Adsorbed layer on the Lieb lattice, with a hard core, V₂, V₃, V₃′, ε_A and ε_B

The infinite Lieb lattice consists of the integer points (x, y) with no odd coordinate (type A) or one (type B), with metric R² = x² + y². Each site has an occupation n = 0 or 1, and H = Σ V nᵢnⱼ, counting each pair once, with couplings labelled by symmetry class. No two particles may form a pair of class 1. A particle also costs ε_A on type A and ε_B on type B. The particles model adatoms on the top (A) and bridge (B) sites of an fcc(100) face, ignoring any lower symmetry of the substrate.

class | R² | example | pairs per site
1 | 1 | (0,0) to (1,0), A–B | 4/3
2 | 2 | (1,0) to (0,1), B–B | 4/3
3 | 4 | (0,0) to (2,0), A–A | 2/3
3′ | 4 | (−1,0) to (1,0), B–B, a site at its midpoint | 2/3

Bound the least energy per site E₀ at each coverage θ from 0 to close packing, for (V₂, V₃, V₃′, ε_A, ε_B) = (20, 13, 10, 7, 0), (3, 2, 2, 0, 0), (5, 3, 1, 0, 5), (8, 1, 2, 0, 1), (10, 8, 2, 0, 5) and (3, 2, −1, 0, 3).

With spatial averages θ = ⟨n⟩ and P = ⟨nᵢnⱼ⟩, the energy per site is E = (4/3)V₂P₂ + (2/3)V₃P₃ + (2/3)V₃′P₃′ + (1/3)ε_A θ_A + (2/3)ε_B θ_B. An inequality that holds in every state of a small cluster can be averaged over all the cluster's symmetry images. That makes it a linear constraint on these moments in any configuration, periodic or not. Below, a, b, c, … are the values on a cluster's sites, in order, and brackets give the classes of their pairs. Coexisting domains of two structures attain the chord between their points (θ, E). Kanamori's method proves a chord to be E₀ by writing E minus the chord as a sum of nonnegative terms. Overall θ = (θ_A + 2θ_B)/3.

For (20, 13, 10, 7, 0), E = (7/3)θ_A + (80/3)P₂ + (26/3)P₃ + (20/3)P₃′. A search of periodic cells suggests these structures, with moments (θ_A, θ_B, P₂, P₃, P₃′):
I: the empty lattice; (0, 0, 0, 0, 0); θ = 0, E = 0
II: particles only at (0,1), with periods (2,2), (2,−2) (6-site √2×√2 cell); (0, 1/4, 0, 0, 0); θ = 1/6, E = 0
III: particles only where 2x + y ≡ 0 mod 6 (9-site cell); (1/3, 1/6, 0, 0, 0); θ = 2/9, E = 7/9
IV: particles only where y ≡ 1 mod 2 (3-site cell); (0, 1/2, 0, 0, 1/2); θ = 1/3, E = 10/3
V: particles only at (0,0), (2,1), (1,2), (3,2), (0,3), with periods (4,0), (2,4) (12-site cell); (1/4, 1/2, 1/4, 0, 3/8); θ = 5/12, E = 39/4
VI: particles only at (0,0), (3,0), (2,1), (1,2), (3,2), (0,3), (0,5), with periods (4,−2), (2,4) (15-site √5×√5 cell); (1/5, 3/5, 2/5, 0, 2/5); θ = 7/15, E = 69/5
VII: particles only at (1,0), (0,1), (0,3), with periods (2,2), (2,−2) (6-site √2×√2 cell); (0, 3/4, 1/2, 0, 1/2); θ = 1/2, E = 50/3
VIII: vacancies on type A and particles on type B; (0, 1, 1, 0, 1); θ = 2/3, E = 100/3

Chord I–II is exact, as E = (7/3)θ_A + (80/3)P₂ + (26/3)P₃ + (20/3)P₃′ ≥ 0.
On the centred square a (0,−1), b (−1,0), c (0,0), d (1,0), e (0,1) [types BBABB; ac, bc, cd, ce excluded; ab, ad, be, de in class 2; ae, bd in 3′], the integer N = a+b+c+d+e has ⟨N⟩ = θ_A + 4θ_B and ⟨N²⟩ = θ_A + 4θ_B + 8P₂ + 4P₃′, so (N−1)(N−2) ≥ 0 gives L₁ = 1 − θ_A − 4θ_B + 4P₂ + 2P₃′ ≥ 0.
Chord II–III is exact, as E − (14θ − 7/3) = (7/3)L₁ + (52/3)P₂ + (26/3)P₃ + 2P₃′ ≥ 0.
On the 6-site cluster a (0,0), b (1,0), c (2,0), d (0,1), e (0,2), f (2,2) [types ABABAA; ab, ad, bc, de excluded; bd in 2; ac, ae in 3; be, bf, cd, df in a further class 4, with R² = 5; af, ce in a further class 5′, with R² = 8], L₂ = ⟨bd(1−f) + ace + f(1−a)(1−b)(1−d) + (1−a)(1−b)(1−c)(1−d)(1−e)⟩ = 1 − 2θ_A − 2θ_B + 2P₂ + 2P₃ ≥ 0.
Chord III–IV is exact, as E − (23θ − 13/3) = (10/3)L₁ + L₂ + (34/3)P₂ + (20/3)P₃ ≥ 0.
On (0,0), (1,0), (0,1) [types ABB; ab, ac excluded; bc in 2], (a+b+c−1)(a+b+c−2) ≥ 0 gives L₃ = 1 − θ_A − 2θ_B + P₂ ≥ 0.
On the sites of L₁, N = a+b+2c+d+e has ⟨N⟩ = 2θ_A + 4θ_B and ⟨N²⟩ = 4θ_A + 4θ_B + 8P₂ + 4P₃′, so (N−2)(N−3) ≥ 0 gives L₄ = 3 − 3θ_A − 8θ_B + 4P₂ + 2P₃′ ≥ 0.
Chord IV–V is exact, as E − (77θ − 67/3) = L₂ + (34/3)L₃ + (10/3)L₄ + (20/3)P₃ ≥ 0.
On (0,0), (1,0), (2,0) [types ABA; ab, bc excluded; ac in 3], (a+b+c−1)(a+b+c−2) ≥ 0 gives L₅ = 1 − 2θ_A − θ_B + P₃ ≥ 0.
Chord V–VI is exact, as E − (81θ − 24) = (40/3)L₃ + (10/3)L₄ + (2/3)L₅ + 8P₃ ≥ 0.
On (−1,0), (0,0), (1,0) [types BAB; ab, bc excluded; ac in 3′], (a+b+c−1)(a+b+c−2) ≥ 0 gives L₆ = 1 − θ_A − 2θ_B + P₃′ ≥ 0.
Chord VI–VII is exact, as E − (86θ − 79/3) = (52/3)L₃ + (7/3)L₄ + 2L₆ + (26/3)P₃ ≥ 0.
Chord VII–VIII is exact, as E − (100θ − 100/3) = (80/3)L₃ + (20/3)L₆ + (7/3)θ_A + (26/3)P₃ ≥ 0.
Also 2/3 − θ = (1/3)L₃ + (1/3)(1 − P₂), so VIII is close-packed.

So at chemical potential μ the ground state has θ = 1/6 for 0 < μ < 14, θ = 2/9 for 14 < μ < 23, θ = 1/3 for 23 < μ < 77, θ = 5/12 for 77 < μ < 81, θ = 7/15 for 81 < μ < 86 and θ = 1/2 for 86 < μ < 100. A linear program at fixed θ also bounds E₀, starting from the range that the one-site moments leave each term alone (Fréchet's inequalities). The table gives its bound at the θ of II, III, IV, V, VI, VII and VIII as larger clusters are admitted, and the worst gap there, relative to |E| = 100/3 of VIII.

θ | 1/6 | 2/9 | 1/3 | 5/12 | 7/15 | 1/2 | 2/3 | gap
each term alone (Fréchet) | 0 | 0 | 0 | 7/12 | 14/15 | 7/6 | 11 | 67%
plus L on ≤ 3 sites | 0 | 0 | 0 | 25/3 | 40/3 | 50/3 | 100/3 | 10%
plus L on ≤ 5 sites | 0 | 7/9 | 3 | 39/4 | 69/5 | 50/3 | 100/3 | 1.0%
plus L on ≤ 6 sites | 0 | 7/9 | 10/3 | 39/4 | 69/5 | 50/3 | 100/3 | 0

For (3, 2, 2, 0, 0), E = 4P₂ + (4/3)P₃ + (4/3)P₃′. The candidates are:
I: θ = 0, E = 0
III: θ = 2/9, E = 0
IV: θ = 1/3, E = 2/3
V: θ = 5/12, E = 3/2
VI: θ = 7/15, E = 32/15
VIII: θ = 2/3, E = 16/3

Chord I–III is exact, as E = 4P₂ + (4/3)P₃ + (4/3)P₃′ ≥ 0.
Chord III–IV is exact, as E − (6θ − 4/3) = (2/3)L₁ + (2/3)L₂ ≥ 0.
Chord IV–V is exact, as E − (10θ − 8/3) = (2/3)L₂ + (2/3)L₄ ≥ 0.
Chord V–VI is exact, as E − ((38/3)θ − 34/9) = (4/3)L₃ + (2/3)L₄ + (4/9)L₅ + (8/9)P₃ ≥ 0.
Chord VI–VIII is exact, as E − (16θ − 16/3) = 4L₃ + (4/3)L₆ + (4/3)P₃ ≥ 0.
So θ = 2/9 for 0 < μ < 6, θ = 1/3 for 6 < μ < 10, θ = 5/12 for 10 < μ < 38/3 and θ = 7/15 for 38/3 < μ < 16.

For (5, 3, 1, 0, 5), E = (10/3)θ_B + (20/3)P₂ + 2P₃ + (2/3)P₃′. The candidates are:
I: θ = 0, E = 0
IX: particles only where x + y ≡ 0 mod 4 (6-site √2×√2 cell); (1/2, 0, 0, 0, 0); θ = 1/6, E = 0
X: particles only at (0,0), (2,2), (0,3), with periods (4,0), (2,4) (12-site cell); (1/2, 1/8, 0, 1/8, 0); θ = 1/4, E = 2/3
XI: particles only where 2x + y ≡ 0 mod 4 (6-site cell); (1/2, 1/4, 0, 1/4, 1/4); θ = 1/3, E = 3/2
V: θ = 5/12, E = 43/12
VI: θ = 7/15, E = 74/15
VIII: θ = 2/3, E = 32/3

Chord I–IX is exact, as E = (10/3)θ_B + (20/3)P₂ + 2P₃ + (2/3)P₃′ ≥ 0.
Chord IX–X is exact, as E − (8θ − 4/3) = (2/3)L₂ + (2/3)L₅ + (16/3)P₂ + (2/3)P₃′ ≥ 0.
Chord X–XI is exact, as E − (10θ − 11/6) = (1/3)L₁ + (1/2)L₂ + L₅ + (13/3)P₂ ≥ 0.
Chord XI–V is exact, as E − (25θ − 41/6) = (1/2)L₂ + (13/3)L₃ + (1/3)L₄ + L₅ ≥ 0.
Chord V–VI is exact, as E − (27θ − 23/3) = (16/3)L₃ + (1/3)L₄ + (4/3)L₅ + (2/3)P₃ ≥ 0.
Chord VI–VIII is exact, as E − ((86/3)θ − 76/9) = (20/3)L₃ + (10/9)L₅ + (2/3)L₆ + (8/9)P₃ ≥ 0.
So θ = 1/6 for 0 < μ < 8, θ = 1/4 for 8 < μ < 10, θ = 1/3 for 10 < μ < 25, θ = 5/12 for 25 < μ < 27 and θ = 7/15 for 27 < μ < 86/3.

For (8, 1, 2, 0, 1), E = (2/3)θ_B + (32/3)P₂ + (2/3)P₃ + (4/3)P₃′. The candidates are:
I: θ = 0, E = 0
IX: θ = 1/6, E = 0
X: θ = 1/4, E = 1/6
XII: particles on type A and vacancies on type B; (1, 0, 0, 1, 0); θ = 1/3, E = 2/3
VI: θ = 7/15, E = 26/5
VIII: θ = 2/3, E = 38/3

Chord I–IX is exact, as E = (2/3)θ_B + (32/3)P₂ + (2/3)P₃ + (4/3)P₃′ ≥ 0.
Chord IX–X is exact, as E − (2θ − 1/3) = (1/3)L₂ + 10P₂ + (4/3)P₃′ ≥ 0.
Chord X–XII is exact, as E − (6θ − 4/3) = (2/3)L₁ + (2/3)L₅ + 8P₂ ≥ 0.
Chord XII–VI is exact, as E − (34θ − 32/3) = 8L₃ + (2/3)L₄ + (2/3)L₅ ≥ 0.
Chord VI–VIII is exact, as E − ((112/3)θ − 110/9) = (32/3)L₃ + (2/9)L₅ + (4/3)L₆ + (4/9)P₃ ≥ 0.
So θ = 1/6 for 0 < μ < 2, θ = 1/4 for 2 < μ < 6, θ = 1/3 for 6 < μ < 34 and θ = 7/15 for 34 < μ < 112/3.

For (10, 8, 2, 0, 5), E = (10/3)θ_B + (40/3)P₂ + (16/3)P₃ + (4/3)P₃′. The candidates are:
I: θ = 0, E = 0
IX: θ = 1/6, E = 0
III: θ = 2/9, E = 5/9
IV: θ = 1/3, E = 7/3
V: θ = 5/12, E = 11/2
VI: θ = 7/15, E = 118/15
VIII: θ = 2/3, E = 18

Chord I–IX is exact, as E = (10/3)θ_B + (40/3)P₂ + (16/3)P₃ + (4/3)P₃′ ≥ 0.
Chord IX–III is exact, as E − (10θ − 5/3) = (5/3)L₂ + 10P₂ + 2P₃ + (4/3)P₃′ ≥ 0.
Chord III–IV is exact, as E − (16θ − 3) = (2/3)L₁ + (7/3)L₂ + 6P₂ + (2/3)P₃ ≥ 0.
Chord IV–V is exact, as E − (38θ − 31/3) = (7/3)L₂ + 6L₃ + (2/3)L₄ + (2/3)P₃ ≥ 0.
Chord V–VI is exact, as E − ((142/3)θ − 128/9) = (32/3)L₃ + (2/3)L₄ + (14/9)L₅ + (34/9)P₃ ≥ 0.
Chord VI–VIII is exact, as E − ((152/3)θ − 142/9) = (40/3)L₃ + (10/9)L₅ + (4/3)L₆ + (38/9)P₃ ≥ 0.
So θ = 1/6 for 0 < μ < 10, θ = 2/9 for 10 < μ < 16, θ = 1/3 for 16 < μ < 38, θ = 5/12 for 38 < μ < 142/3 and θ = 7/15 for 142/3 < μ < 152/3.

For (3, 2, −1, 0, 3), E = 2θ_B + 4P₂ + (4/3)P₃ − (2/3)P₃′. The candidates are:
I: θ = 0, E = 0
IX: θ = 1/6, E = 0
IV: θ = 1/3, E = 2/3
XIII: particles only at (0,0), (2,1), (1,2), (3,2), (2,3), with periods (4,0), (0,4) (12-site 2×2 cell); (1/4, 1/2, 1/4, 0, 1/2); θ = 5/12, E = 5/3
VIII: θ = 2/3, E = 16/3

On (−1,0), (1,0) [types BB; in class 3′], L₇ = ⟨a(1−b)⟩ = θ_B − P₃′ ≥ 0.
Chord I–IX is exact, as E = (2/3)L₇ + (4/3)θ_B + 4P₂ + (4/3)P₃ ≥ 0.
Chord IX–IV is exact, as E − (4θ − 2/3) = (2/3)L₂ + (2/3)L₇ + (8/3)P₂ ≥ 0.
Chord IV–XIII is exact, as E − (12θ − 10/3) = (2/3)L₂ + (8/3)L₃ + (2/3)L₇ ≥ 0.
Chord XIII–VIII is exact, as E − ((44/3)θ − 40/9) = 4L₃ + (4/9)L₅ + (2/3)L₇ + (8/9)P₃ ≥ 0.
So θ = 1/6 for 0 < μ < 4, θ = 1/3 for 4 < μ < 12 and θ = 5/12 for 12 < μ < 44/3.

The searches whose results were kept took 0.07 s, with candidate clusters and inequalities already listed.